Bounds on the magnetization curve of the spin-1/2 Heisenberg antiferromagnet on the floret pentagonal lattice, J = (1, 1/3, 2/3)

Spins 1/2 sit on the infinite floret pentagonal lattice (the dual of the tiling 3⁴.6). Its 2D cell has nine sites (A, B1 to B6, C1, C2), and B2(0,−1) is B2 shifted by (0,−1) cells. Each cell's 15 bonds form three symmetry classes:
class 1, J₁ = 1: A–B1, A–B2(0,−1), A–B3, A–B4, A–B5(1,0), A–B6 (making six-arm stars)
class 2, J₂ = 1/3: B1–B2, B3–B4(−1,−1), B5–B6 (making dimers)
class 3, J₃ = 2/3: B1–C1, B2–C2, B3–C1(0,−1), B4–C2, B5–C1, B6–C2(−1,−1) (making three-arm stars)
H = Σ J Sᵢ·Sⱼ − h Σ Sᶻᵢ counts each bond once, with ħ = 1. Bound the ground-state energy per site e at every h ≥ 0, and the field h* at which all spins become polarized.

Decimal bounds and ranges are rounded outwards (lower ends down, upper ends up). Gaps come from the rounded bounds.

Let c₁, c₂, c₃ be the mean of ⟨S·S⟩ over each class, and m that of ⟨Sᶻ⟩, which by site letter is m = (1/9)m(A) + (2/3)m(B) + (2/9)m(C). Then e = (2/3)c₁ + (1/9)c₂ + (4/9)c₃ − hm. A piece with total spin T has Tᶻ ≤ T, so any rising line under its levels, plotted against T, is an operator inequality in Tᶻ. Averaged over the piece's symmetry copies, it holds for these means in any state. S₁, S₂, … are a piece's spins as listed, and a sum of spins shares its letter with its quantum number.

The bond A–B1 has levels −3/4, 1/4 at T = 0, 1, so c₁ ≥ max[−3/4, m(A) + m(B) − 3/4].
The bond B1–B2 likewise gives c₂ ≥ max[−3/4, 2m(B) − 3/4].
The bond B1–C1 likewise gives c₃ ≥ max[−3/4, m(B) + m(C) − 3/4].
(a) On the six-arm star {A, B1, B3, B4, B6, B2(0,−1), B5(1,0)}, K = S₂+…+S₇ and T = S₁+K give S₁·K = (1/2)T(T+1) − (1/2)K(K+1) − 3/8. Its lowest level for each T is −1, −3/2, −2, 3/2 at T = 1/2, 3/2, 5/2, 7/2, and Tᶻ averages to m(A) + 6m(B). So
  6c₁ ≥ max[−2, (7/2)m(A) + 21m(B) − 43/4].
(b) On the three-arm star {C1, B1, B5, B3(0,1)}, K = S₂+S₃+S₄ and T = S₁+K give S₁·K = (1/2)T(T+1) − (1/2)K(K+1) − 3/8. Its lowest level for each T is −3/4, −5/4, 3/4 at T = 0, 1, 2, and Tᶻ averages to 3m(B) + m(C). So
  3c₃ ≥ max[−5/4, 6m(B) + 2m(C) − 13/4].

Minimizing e under these, with c₁ ≤ 1/4, c₂ ≤ 1/4, c₃ ≤ 1/4, |m(A)| ≤ 1/2, |m(B)| ≤ 1/2 and |m(C)| ≤ 1/2, gives a broken line:
h | optimal c₁, c₂, c₃ | optimal m(A), m(B), m(C) | e ≥
0 to 2/3 | −1/3, −3/4, −5/12 | 5/12, 0, 1/3 | −53/108 − (13/108)h
2/3 to 18/11 | −1/3, −1/12, −5/12 | 1/12, 1/3, 0 | −5/12 − (25/108)h
18/11 to 2 | −1/3, 1/12, −1/12 | 0, 5/12, 1/4 | −1/4 − (1/3)h
2 to 4 | −1/3, 1/12, 1/6 | 0, 5/12, 1/2 | −5/36 − (7/18)h
above 4 | 1/4, 1/4, 1/4 | 1/2, 1/2, 1/2 | 11/36 − (1/2)h
As e is concave in h, and its slope is at least −1/2, only the corners need proof, each by a positive combination of the inequalities:
  h = 0: e = (1/9)c₂ + (2/3)c₁ + (4/9)c₃ ≥ −1/12 − 2/9 − 5/27 = −53/108
  h = 2/3: e = (2/27)(c₁ − m(A) − m(B)) + (1/9)(c₂ − 2m(B)) + (4/27)(c₃ − m(B) − m(C)) + (16/27)c₁ + (8/27)c₃ ≥ −1/18 − 1/12 − 1/9 − 16/81 − 10/81 = −185/324
  h = 18/11: e = (2/11)(c₁ − m(A) − m(B)) + (1/9)(c₂ − 2m(B)) + (20/99)(c₃ − m(B) − m(C)) + (16/33)c₁ + (8/99)(3c₃ − 6m(B) − 2m(C)) ≥ −3/22 − 1/12 − 5/33 − 16/99 − 26/99 = −35/44
  h = 2: e = (2/15)(c₁ − m(A) − m(B)) + (1/9)(c₂ − 2m(B)) + (4/9)(c₃ − m(B) − m(C)) + (8/21)c₁ + (4/315)(12c₁ − 7m(A) − 42m(B)) ≥ −1/10 − 1/12 − 1/3 − 8/63 − 86/315 = −11/12
  h = 4: e = (4/9)(−m(C)) + (2/15)(c₁ − m(A) − m(B)) + (1/9)(c₂ − 2m(B)) + (4/9)(c₃ − m(B) − m(C)) + (2/45)(12c₁ − 7m(A) − 42m(B)) ≥ −2/9 − 1/10 − 1/12 − 1/3 − 43/45 = −61/36

Trial states give upper bounds. In the cone state the spins have azimuth 0° at A, 180° at B1, 180° at B2, 180° at B3, 180° at B4, 180° at B5, 180° at B6, 0° at C1, 0° at C2 in every cell, and one polar angle θ. So e ≤ −(1/4) sin²θ + (11/36) cos²θ − (1/2)h cos θ, which is least at cos θ = (9/20)h, up to 1.
State 1 has A, C1 and C2 down and the rest up: c₁ = −1/4, c₂ = 1/4, c₃ = −1/4 and m = 1/6, so e ≤ −1/4 − (1/6)h.
State 2 has A down and the rest up: c₁ = −1/4, c₂ = 1/4, c₃ = 1/4 and m = 7/18, so e ≤ −1/36 − (7/18)h.
State 3 has all spins up: c₁ = 1/4, c₂ = 1/4, c₃ = 1/4 and m = 1/2, so e ≤ 11/36 − (1/2)h.

The pieces are added one at a time below. Gaps are relative to 0.250, the size of the trial energy at h = 0. The last column is what the inequalities allow once e is at most the trial energy, before that is rounded.
h | e ≥ from bonds | with (a) | with (b) | e ≤ | gap | m over its saturated value
0 | −0.917 | −0.639 | −0.491 | −0.250 (state 1) | 96% | ≤ 0.67
1 | −0.973 | −0.732 | −0.649 | −0.416 (state 2) | 93% | ≤ 0.86
2 | −1.139 | −0.917 | −0.917 | −0.805 (state 2) | 45% | 0.35 to 0.89
3 | −1.528 | −1.306 | −1.306 | −1.194 (state 3) | 45% | 0.58 to 1.00

Above h = 4 the lower bound equals the polarized state's energy, so h* ≤ 4. The cone is lower than that state up to h = 20/9. Small tilts εu, with u = 5, −1, −1, −1, −1, 1, −1, 0, 0 on A, B1, B2, B3, B4, B5, B6, C1, C2 and reversed with each step along the first axis, do better. As Σ(uᵢ − uⱼ)² is 216, 8 and 6 by class, they change a cell's energy by ε²/2 times hΣSᵢuᵢ² − ΣJSᵢSⱼ(uᵢ − uⱼ)² = (31/2)h − 167/3, which is negative for h < 334/93. So 3.591 ≤ h* ≤ 4.000.